Weighted Anderson clusters for the spin-5/2 Heisenberg J₁–J₂ chain

Each site n ∈ ℤ has a spin Sₙ of length 5/2 (ħ = 1), and

H = Σₙ [Sₙ·Sₙ₊₁ + 0.5 Sₙ·Sₙ₊₂].

Bound the ground-state energy per site, e, by sharing each coupling among its copies in a finite cluster, equally and then optimally.

Gaps come from the printed, rounded bounds. A tiny safety margin can put a bound just below a level that is a round number.

If the translates of K add up to H, then e is at least K's lowest level. All bounds are verified and rounded outwards. On S₁S₂S₃, equal shares give

K = (1/2) (S₁·S₂ + S₂·S₃ + S₁·S₃).

For total spin ½, with S₁ + S₂ of length 2 or 3, the matrix is [[−51/8, 0], [0, −51/8]]. The lowest sectors of K begin at −6.375 for total spin ½ (2 multiplets), −5.625 for 3/2 (4), −4.375 for 5/2 (6) and −2.625 for 7/2 (5). So e ≥ −6.375.

On S₁…S₄, equal shares give

K = (1/3) (S₁·S₂ + S₂·S₃ + S₃·S₄) + (1/4) (S₁·S₃ + S₂·S₄).

The lowest sectors of K begin at −6.7104 for total spin 0 (6 multiplets), −6.658 for 1 (15), −6.260 for 2 (21) and −5.517 for 3 (24). So e ≥ −6.711.

The lowest multiplet has ⟨S₁·S₂⟩ = −7.95, ⟨S₂·S₃⟩ = 6.06 and ⟨S₃·S₄⟩ = −7.95. To first order, moving part of a positive coupling to a copy with a higher mean raises the level. Optimizing and rounding gives

K = 0.25 S₁·S₂ + 0.5 S₂·S₃ + 0.25 S₃·S₄ + 0.25 S₁·S₃ + 0.25 S₂·S₄.

The lowest sectors of K begin at −5.375 for total spin 1, −5.87500 for 2, −5.87500 for 3 and −5.375 for 4. So e ≥ −5.87501. This cluster's −5.875 in the table below was confirmed in exact arithmetic.

Matrix-product states of bond dimension χ give e ≤ −5.263 (χ = 2), −5.394 (χ = 4), −5.453 (χ = 8), −5.474 (χ = 16), −5.483 (χ = 32) and −5.486 (χ = 48). The table has each cluster's lower bound with equal shares, that level's total spin, and the bound with optimized shares. A gap is the distance to −5.486 as a fraction of |e| ≈ 5.486.

cluster | states | equal shares | total spin | gap | optimized | gap | time
S₁S₂S₃ | 216 | −6.375 | degenerate | 16% | −6.375 | 16% | 0.02 s
S₁…S₄ | 1296 | −6.711 | 0 | 22% | −5.875 | 7.1% | 0.09 s
S₁…S₅ | 7776 | −6.197 | ½ | 13% | −5.702 | 3.9% | 0.4 s

So −5.702 ≤ e ≤ −5.486. The lower bound comes from the row S₁…S₅, by a separate certificate that is not printed. On S₁…S₄ optimizing gains 0.836. With the rest kept equal, reweighting Sₙ·Sₙ₊₁ alone recovers over 99.9% of the unrounded gain; Sₙ·Sₙ₊₂ alone, under 0.1%.

On S₁…S₅, the rounded shares below, listed from left to right, prove e ≥ −5.703. This cluster's −5.702 in the table above uses the shares before rounding. At the optimum, some state of the lowest level gives all copies of a term one mean. The means are uncertified.

term | copies' means at equal shares | new shares | common mean at the optimum | trial state
Sₙ·Sₙ₊₁ | −6.48, −2.22, −2.22, −6.48 | 0.16, 0.34, 0.34, 0.16 | −4.116 | −4.115
Sₙ·Sₙ₊₂ | −2.77, −5.55, −2.77 | 0.17, 0.16, 0.17 | −3.171 | −2.743

Periodic rings have the uncertified energies per site −5.2584 for 5 sites (above [−5.702, −5.486]) and −5.7014 for 6 (inside).

With coupling J on Sₙ·Sₙ₊₂, the cluster S₁…S₄ has these rounded best shares. The upper bounds use χ ≤ 16.

J | equal-share bound | shares of Sₙ·Sₙ₊₁ | Sₙ·Sₙ₊₂ | e ≥ | e ≤
0.25 | −6.167 | 0.25, 0.5, 0.25 | 0.125, 0.125 | −5.9375 | −5.884
0.75 | −8.549 | 0.25, 0.5, 0.25 | 0.375, 0.375 | −7.284 | −6.433
1 | −10.505 | 0.25, 0.5, 0.25 | 0.5, 0.5 | −9.107 | −7.827
1.5 | −14.555 | 0.25, 0.5, 0.25 | 0.75, 0.75 | −13.125 | −10.926